Contact forces on a line: energy bounds for AAAABBB with masses 2 : 1

Particles on a continuous line, at zero total momentum, have H = Σpᵢ²/2mᵢ − Σgᵢⱼ δ(xᵢ − xⱼ), with ħ = 1, masses m_A = 2 and m_B = 1, and couplings g_AA = 0, g_AB = 4 and g_BB = 3. Like particles are bosons. Bound the bottom E of the spectrum of AAAABBB, and test its stability.

Bounds given as decimals are rounded outwards (lower ones down, upper ones up), and decimal values of ε down. Percentages come from the printed numbers.

Pairs. If the kinetic energy is shared out as Σaᵢⱼpᵢⱼ², with pᵢⱼ conjugate to xᵢ − xⱼ, each attractive pair contributes at least −g²/4a. With μ the reduced mass, the naive a = 1/(12μ) drops the pairs' overall motion, and Hall and Post's a = (mᵢ + mⱼ)/(2μΣm) does not. Their optimized version also mixes spectators' momenta into each pᵢⱼ (particles are numbered alphabetically). Percentages are gaps to the best upper bound, relative to its size.
The attractive pairs AB and BB get a = (1/8, 1/6) and E ≥ 12 × (−32) + 3 × (−27/2) = −849/2 (185%), or a = (9/44, 2/11) and E ≥ 12 × (−176/9) + 3 × (−99/8) = −6523/24 (83%). With p₁₅ = (p₁ − p₅)/2 − (1/32)(p₂ + p₃ + p₄) + (1/48)(p₆ + p₇) and p₅₆ = (p₅ − p₆)/2, the shares can be a = (0.2952, 0.2395), rounded down, and E ≥ −190.8 (28%).

Orderings. Cut space into the orderings of the particles, and split each contact's g into shares y and y′ for the two orderings that meet there. In one ordering, give the particles numbers u that step up by y from left to right. Completing the squares |∂ᵢΨ + 2mᵢuᵢΨ|², with Σmu shifted to 0, absorbs those shares and leaves the energy ε = −2[Σmu² − (Σmu)²/Σm], so E ≥ min ε. One choice is y = g/2. Another is Barta's, 2mᵢuᵢ = −∂ᵢ ln ψ for ψ = exp(−Σκᵢⱼ|xᵢ − xⱼ|) with κ = μg, and then ε is ψ's local energy. Mirror images are counted together.
Here κ = 0 (AA), 8/3 (AB) and 3/2 (BB).
ordering | ε for y = g/2 | 2mu from ψ | its ε
AAAABBB | −687/11 | −8, −8, −8, −8, 23/3, 32/3, 41/3 | −731/3
AAABABB | −1717/11 | −8, −8, −8, 7/3, −8/3, 32/3, 41/3 | −1825/9
AAABBAB | −1774/11 | −8, −8, −8, 7/3, 16/3, 8/3, 41/3 | −1441/9
AAABBBA | −1863/11 | −8, −8, −8, 7/3, 16/3, 25/3, 8 | −347/3
AABAABB | −1541/11 | −8, −8, −3, −8/3, −8/3, 32/3, 41/3 | −571/3
AABABAB | −3072/11 | −8, −8, −3, −8/3, 16/3, 8/3, 41/3 | −443/3
AABABBA | −3180/11 | −8, −8, −3, −8/3, 16/3, 25/3, 8 | −929/9
AABBAAB | −1807/11 | −8, −8, −3, 0, 8/3, 8/3, 41/3 | −1201/9
AABBABA | −3199/11 | −8, −8, −3, 0, 8/3, 25/3, 8 | −89
AABBBAA | −205 | −8, −8, −3, 0, 3, 8, 8 | −73
ABAAABB | −1109/11 | −8, −25/3, −8/3, −8/3, −8/3, 32/3, 41/3 | −619/3
ABAABAB | −2304/11 | −8, −25/3, −8/3, −8/3, 16/3, 8/3, 41/3 | −491/3
ABAABBA | −2396/11 | −8, −25/3, −8/3, −8/3, 16/3, 25/3, 8 | −1073/9
ABABAAB | −2688/11 | −8, −25/3, −8/3, 0, 8/3, 8/3, 41/3 | −1345/9
ABABABA | −384 | −8, −25/3, −8/3, 0, 8/3, 25/3, 8 | −105
ABBAAAB | −1356/11 | −8, −25/3, −16/3, 8/3, 8/3, 8/3, 41/3 | −491/3
BAAAABB | −421/11 | −41/3, −8/3, −8/3, −8/3, −8/3, 32/3, 41/3 | −2257/9
BAAABAB | −1280/11 | −41/3, −8/3, −8/3, −8/3, 16/3, 8/3, 41/3 | −1873/9
BAABAAB | −128 | −41/3, −8/3, −8/3, 0, 8/3, 8/3, 41/3 | −1745/9
Halving is limited by ABABABA, where u = (0, 2, 4, 6, 8, 10, 12) and E ≥ −2[588 − 66²/11] = −384 (158%). Barta's choice is limited by BAAAABB, and gives E ≥ −2257/9 (69%).

Best shares. Maximizing min ε, with y + y′ ≥ g at each contact, is a convex problem, whose solution is rounded here. The last column compares its multipliers with the orderings' probabilities in the best one-term trial state, each rounded so that they add up to 1.
ordering | y | ε | probability
AAAABBB | 0, 0, 0, 4.23, 1.5, 1.5 | −152.3 | 0.047 / 0.034
AAABABB | 0, 0, 2.46, −0.23, 4.06, 1.5 | −152.4 | 0.053 / 0.043
AAABBAB | 0, 0, 2.7, 1.5, −0.06, 4.01 | −152.4 | 0.054 / 0.052
AAABBBA | 0, 0, 2.93, 1.5, 1.5, −0.01 | −152.2 | 0.045 / 0.057
AABAABB | 0, 0.82, 1.54, 0, 4.27, 1.5 | −152.2 | 0.058 / 0.048
AABABAB | 0, 0.97, 1.3, 2.4, −0.27, 4.16 | −152.2 | 0.060 / 0.059
AABABBA | 0, 1.14, 1.07, 2.71, 1.5, −0.16 | −152.4 | 0.051 / 0.065
AABBAAB | 0, 1.17, 1.5, 1.6, 0, 4.33 | −152.4 | 0.059 / 0.062
AABBABA | 0, 1.33, 1.5, 1.29, 2.51, −0.33 | −152.3 | 0.051 / 0.068
AABBBAA | 0, 1.49, 1.5, 1.5, 1.49, 0 | −152.1 | 0.023 / 0.032
ABAAABB | −0.7, 3.18, 0, 0, 4.4, 1.5 | −152.4 | 0.061 / 0.051
ABAABAB | −0.64, 3.03, 0, 2.62, −0.4, 4.25 | −152.5 | 0.064 / 0.063
ABAABBA | −0.53, 2.86, 0, 2.93, 1.5, −0.25 | −152.2 | 0.056 / 0.068
ABABAAB | −0.55, 2.83, 0.85, 1.38, 0, 4.44 | −152.2 | 0.064 / 0.065
ABABABA | −0.44, 2.67, 1.07, 1.07, 2.67, −0.44 | −152.3 | 0.028 / 0.036
ABBAAAB | −0.35, 1.5, 3.15, 0, 0, 4.53 | −152.5 | 0.061 / 0.063
BAAAABB | 4.7, 0, 0, 0, 4.54, 1.5 | −152.1 | 0.062 / 0.047
BAAABAB | 4.64, 0, 0, 2.83, −0.54, 4.35 | −152.2 | 0.068 / 0.057
BAABAAB | 4.55, 0, 1.17, 1.17, 0, 4.55 | −152.8 | 0.035 / 0.030
So E ≥ −152.8, and with six decimals in y, E ≥ −152.3 (2.4%, 0.2 s).

Upper bounds. The state exp(−Σ c × gap between neighbours) is continuous if each rate c depends only on the two groups that the gap separates, and an ordering then has weight Π1/c, as does its mirror image.
Barta's ψ has c = 8 (A|AAABBB), 41/3 (B|AAAABB), 16 (AA|AABBB), 49/3 (AB|AAABB), 73/3 (BB|AAAAB), 24 (AAA|ABBB), 19 (AAB|AABB), 65/3 (ABB|AAAB) and 32 (BBB|AAAA), and the weighted mean of its ε gives E ≤ −139.4. Rates (11, 12, 19, 18, 22, 25, 22, 23, 29) give −147.6, and a sum of six such terms gives −148.7 (9.2 s).

Result. The same method bounds the fragments, whose energies are the break-up thresholds. For the whole cluster, −152.3 ≤ E ≤ −148.7. The thresholds obey E(AAABBB) ≥ −109.8, E(AAAABB) ≥ −79.2, E(AABBB) + E(AA) ≥ −71.0 and E(AAABB) + E(AB) ≥ −61.6, and the rest are no lower than the last, so AAAABBB is stable by at least 38.